Weighted clusters for the spin-1/2 ring-exchange model on the pyrochlore lattice, K = 0.05

Spins 1/2 sit on the infinite pyrochlore lattice (corner-sharing tetrahedra). Its 3D cell has four sites (A1 to A4), and A2(0,0,−1) is A2 shifted by (0,0,−1) cells. Each cell's twelve bonds are equivalent, with J = 1: A1–A2, A1–A2(0,0,−1), A1–A3, A1–A3(1,0,0), A1–A4, A1–A4(0,1,0), A2–A3, A2–A3(1,0,1), A2–A4, A2–A4(0,1,1), A3–A4, A3–A4(−1,1,0).
H = Σ J Sᵢ·Sⱼ + K Σ R counts each bond once, with K = 0.05 and ħ = 1. Each cell has a term R on the rings A1–A2(0,0,−1)–A3(1,0,0)–A4(0,1,0), A1–A2(0,0,−1)–A4(0,1,0)–A3(1,0,0), A1–A2–A3–A4, A1–A2–A4–A3, A1–A3–A2–A4 and A1–A3(1,0,0)–A2(0,0,−1)–A4(0,1,0). It is the cyclic permutation of the four spins plus its inverse. Bound the ground-state energy per site, e.

Bounds are rounded outwards (lower ones down, upper ones up), and a tiny safety margin can shift even round values. Unless stated otherwise, gaps and percentages come from the printed numbers.

Let c be the mean of ⟨S·S⟩ over the bonds and r that of ⟨R⟩ over the rings. Then e = 3c + 0.075 r. One bond has S·S = −3/4, 1/4 at total spin 0, 1, with levels −0.75, 0.25. R lies between −2 and 2. Term by term, e ≥ −3 × 0.75 − (3/2) × 0.1 = −2.4000.

Any state bounds e from above. These repeat a unit along the given cell vectors, perhaps with commuting or disjoint gates on top, so that interval arithmetic can evaluate them on the infinite lattice.
optimized unit | repeated by | e ≤
four unentangled spins | (1,0,0) (0,1,0) (0,0,1) | −0.2666
one 16-site cluster | (1,0,2) (1,0,0) (1,−2,0) | −0.4206
one 16-site cluster joined by four 4-site gates | (1,0,2) (1,0,0) (1,−2,0) | −0.4831

For Anderson's cluster bound, spread one cell's total couplings, 12 for c and 0.3 for r, over the matching terms in a cluster, to make an operator W. Averaged over its symmetry copies, ⟨W⟩ = 4e in the ground state, so e ≥ λ/4 for its lowest eigenvalue λ. The weights can be tuned, and other terms added with weights that cancel over equivalent places, since neither changes that average. These are six of 40 clusters tried with tuned weights, each the best trade-off of bound and simplicity in its size range, except III, picked as a weaker contrast:
I, A1 with five of its six neighbours: A1, A2(0,0,−1), A3(1,0,0), A4(0,1,0), A3, A4
II, A1 with its six neighbours: A1, A2, A3, A4, A2(0,0,−1), A3(1,0,0), A4(0,1,0)
III, a bond with four of its eight neighbours and two further sites: A1, A2, A3, A4, A1(0,0,1), A2(0,0,−1), A3(1,−1,0), A4(−1,1,0)
IV, a tetrahedron with six of its twelve neighbours: A1, A2, A3, A4, A1(0,0,1), A3(1,0,1), A4(0,1,1), A2(0,0,−1), A2(−1,0,−1), A2(0,−1,−1)
V, A1 with its six neighbours and six further sites: A1, A2(0,0,−1), A3(1,0,0), A4(0,1,0), A2, A3, A4, A1(0,0,−1), A3(0,0,−1), A4(0,0,−1), A1(0,0,1), A3(1,0,1), A4(0,1,1)
VI, a bond with its eight neighbours and six further sites: A1, A2, A3, A4, A1(0,0,1), A2(0,0,−1), A1(0,0,−1), A2(0,0,1), A3(1,0,0), A4(0,1,0), A3(1,0,1), A4(0,1,1), A3(0,0,1), A3(0,0,−1), A4(0,0,1), A4(0,0,−1)

The table has certified lower bounds on e, with the number of free weights in brackets. The gap is from a row's best bound to the best trial state's energy, relative to 0.5019, that state's depth below the infinite-temperature energy 0.01875.
cluster | sites | bonds | equal weights | tuned weights | added pair terms | added four-site terms | gap | seconds
I | 6 | 9 | −0.7501 | −0.6454 (5) | −0.6454 (6) | −0.6112 (17) | 26% | 0.1
II | 7 | 12 | −0.6376 | −0.5794 (1) | none free | none free | 19% | <0.1
III | 8 | 10 | −1.0461 | −0.7103 (2) | none free | −0.7103 (3) | 45% | 0.3
IV | 10 | 15 | −0.8455 | −0.5794 (5) | −0.5794 (7) | −0.5794 (25) | 19% | 0.8
V | 13 | 24 | −0.6294 | −0.5726 (8) | −0.5713 (16) | not run | 18% | 3
VI | 16 | 30 | −0.6370 | −0.5717 (12) | −0.5699 (26) | not run | 17% | 36
On VI, tuned weights close 42% of the gap from −0.6370 and added pair terms 1.2%. The 7 sites of II beat the 8 of III by 0.1309.

Number the sites of V from 1 to 13. Each row's terms share its weight evenly.
for | terms | equal weight | mean in a ground state of that W | tuned weight
c | 1–2, 1–5 | 1 | −0.384 | 2.02
c | 1–3, 1–4, 1–6, 1–7 | 2 | 0.000 | 2.44
c | 2–3, 2–4, 5–6, 5–7 | 2 | 0.000 | 2.7
c | 2–8, 5–11 | 1 | −0.313 | 1.04
c | 2–9, 2–10, 5–12, 5–13 | 2 | −0.134 | 2.08
c | 3–4, 6–7 | 1 | −0.750 | 0.67
c | 8–9, 8–10, 11–12, 11–13 | 2 | −0.173 | 0.7
c | 9–10, 12–13 | 1 | −0.405 | 0.35
r | 1–2–3–4, 1–2–4–3, 1–3–2–4, 1–5–6–7, 1–5–7–6, 1–6–5–7 | 0.15 | −0.244 | 0.24
r | 8–2–9–10, 8–2–10–9, 8–9–2–10, 11–5–12–13, 11–5–13–12, 11–12–5–13 | 0.15 | −0.113 | 0.06
Equal weights let c be −0.750 on 3–4 but 0.000 on the equivalent 2–3. Tuning gives these two terms the weights 0.34 and 0.68, and both means become −0.185 in a mixture of the tuned W's lowest states. For total Sᶻ = 3/2, 5/2, 7/2, 9/2, 11/2, W's lowest levels are −2.2910, −2.2910, −2.2910, −1.7950, 0.2029, and no other sector goes below the least of them. With these rounded weights, interval Cholesky factorization proves W ≥ −2.2911, so e ≥ −0.5728. The table's −0.5726 comes from a separate certificate, with the weights tuned to seven decimals.

That optimum still tells apart operators that the lattice makes equivalent. Added terms equalize the sets (a) and (b) in turn, each the best of up to four tried, using seven of the eight further free weights.
set | added terms | mean just before its turn | weight
(a) | S·S on 1–9, 1–10, 1–12, 1–13 | 0.030 | 0.177
(a) | S·S on 2–6, 2–7, 3–5, 4–5 | 0.057 | −0.388
(a) | S·S on 3–7, 4–6 | 0.032 | −0.269
(a) | S·S on 3–8, 4–8, 6–11, 7–11 | 0.049 | 0.281
(a) | S·S on 3–10, 4–9, 6–13, 7–12 | 0.049 | 0.199
(b) | S·S on 1–8, 1–11 | 0.008 | 0.143
(b) | S·S on 2–5 | 0.013 | −0.101
(b) | S·S on 3–6, 4–7 | 0.003 | −0.269
(b) | S·S on 3–9, 4–10, 6–12, 7–13 | 0.021 | 0.227
The ten earlier weights are now 1.943, 2.104, 2.865, 1.153, 2.214, 0.713, 0.681, 0.327, 0.22, 0.08. With this rounding, W ≥ −2.2854, so e ≥ −0.5714, a gain of 0.0014. With unrounded weights, the two steps bring 58% and 42% of the gain. The table's −0.5713 comes from a separate certificate, with all 16 free weights tuned to seven decimals.

The best lower bound is the table's entry for VI with added pair terms, whose certificate isn't printed. So −0.5699 ≤ e ≤ −0.4831, which is 0.2165 to 0.3033 below the unentangled state's −0.2666. Diagonalizing 20 sites with periods (1,0,2) (1,−1,−1) (0,2,1) gives an uncertified −0.5417.
uncertified mean | optimum of cluster VI | best trial state | difference × coefficient in e
c | −0.1843 | −0.1546 | 0.0891
r | −0.2263 | −0.2572 | −0.0023
The last column adds up to 0.0868, which is cluster VI's gap.

Retuning cluster V, without added terms, at other values of K gives these bounds, beside its uncertified means:
K | e ≥ | c | r
−0.55 | −0.9001 | 0.25 | 2.00
−0.35 | −0.4894 | −0.14 | 0.11
−0.15 | −0.5128 | −0.18 | −0.17
0.25 | −0.6459 | −0.18 | −0.26
0.45 | −0.7285 | −0.18 | −0.29
0.85 | −1.0896 | −0.09 | −0.65
Used as a trial state at another K, the original ground state has energy e + (1.5 r)(K − 0.05), which can't be below that row's bound. Since e ≤ −0.4831, K = 0.45 gives r ≥ (−0.7285 + 0.4831)/0.6 ≥ −0.409 and K = −0.35 gives r ≤ (−0.4894 + 0.4831)/(−0.6) ≤ 0.011.